Two electrons on a ring with two barriers

Two electrons (ħ = m = 1) move in the continuum on a ring of circumference 6, with −3 ≤ x ≤ 3, in the potential v(x) = 0.2χ[−1.75, −1.25] + 0.2χ[1.25, 1.75], where χ is 1 on its interval and 0 elsewhere. They have the softened Coulomb repulsion w(r) = 2/√(r² + 0.25) along the chord r = (6/π)|sin(πΔx/6)|. E is the lowest singlet without flux. What does a flux Φ of half a quantum do?

Bounds, including those on w and one-electron levels, are rounded outwards (lower ones down, upper ones up). Tabulated gaps come from the printed numbers.

The lowest one-electron levels are:
Φ | orbital | free wavenumber | energy to first order in v | certified at least
0 | 1 | 0 | 0 + 0.033 | 0.032
0 | 2, 3 | ±(1/3)π | 0.548 + 0.033 ± 0.032 | 0.549, 0.612
½ | 1, 2 | ±(1/6)π | 0.137 + 0.033 ± 0 | 0.168, 0.168
Dropping w gives E ≥ 2 × 0.032 = 0.064, and w ≥ w(6/π) ≥ 1.013 raises that to 1.077.

A preliminary trial state gives E ≤ 1.5. Bazley's inequality w ≥ P[P(w + c)⁻¹P]⁻¹P − c holds for any projection P and shift c > 0. If P keeps the orbital products with energy under the cutoff 1.5 + c, all others stay at or above 1.5, and a finite matrix gives the bound. For the orbitals (1,1) alone, ⟨w⟩ ≈ 1.799 would become 1/0.21476 − 3 ≈ 1.656 at c = 3. The cutoff 4.5 keeps 14 singlets and gives 1.491. The final trial state's main configurations in the first eight orbitals have these uncertified weights.
orbitals | energy | in that matrix's lowest state | in the final trial state
(1,1) | 2 × 0.032 = 0.064 | 0.8249 | 0.8244
(2,2) | 2 × 0.549 = 1.098 | 0.1014 | 0.1016
(3,3) | 2 × 0.612 = 1.224 | 0.0737 | 0.0739
all others | – | under 0.0005 | 0.0001

Rayleigh–Ritz gives upper bounds, and gaps are relative to w's effect, 1.43.
c | cutoff | states | lower | upper | gap | time
3 | 4.5 | 14 | 1.49113 | 1.49150 | 0.026% | 40 ms
10 | 11.5 | 38 | 1.491232 | 1.491259 | 0.0019% | 50 ms
30 | 31.5 | 94 | 1.4912424 | 1.4912449 | 0.00017% | 50 ms
At the fixed cutoff 11.5, c = 0.5 gives 1.491153, c = 5 gives 1.491216, c = 10 gives 1.491232 and c = 11 gives only the omitted states' 11.5 − 11 = 0.5. Altogether 1.4912424 ≤ E ≤ 1.4912449. Even without w, the enclosures of the orbital energies would leave a gap of 1.5×10⁻⁶.

The same method encloses the other states.
state | bound without w | main orbitals and weight | lower | upper | minus E
lowest triplet at Φ = 0 | 0.581 | (1,2), 99% | 1.7726661 | 1.7726695 | [0.2814212, 0.2814271]
lowest singlet at Φ = ½ | 0.336 | degenerate | 1.7334650 | 1.7334669 | [0.2422201, 0.2422245]
lowest triplet at Φ = ½ | 0.336 | degenerate | 1.5344311 | 1.5344354 | [0.0431862, 0.0431930]
The flux raises the ground state by between 0.0431862 and 0.0431930. The ground state is a singlet at Φ = 0 and a triplet at Φ = ½.

Other repulsions give:
w | ground state at Φ = 0 | at Φ = ½ | shift
0.2/√(r² + 0.25) | singlet [0.23835, 0.23836] | triplet [0.46076, 0.46077] | [0.22240, 0.22242]
0.5/√(r² + 0.25) | singlet [0.47958, 0.47959] | triplet [0.64342, 0.64343] | [0.16383, 0.16385]
1/√(r² + 0.25) | singlet [0.84307, 0.84308] | triplet [0.94415, 0.94417] | [0.10107, 0.10110]
3/√(r² + 0.25) | singlet [2.09255, 2.09257] | triplet [2.11342, 2.11343] | [0.02085, 0.02088]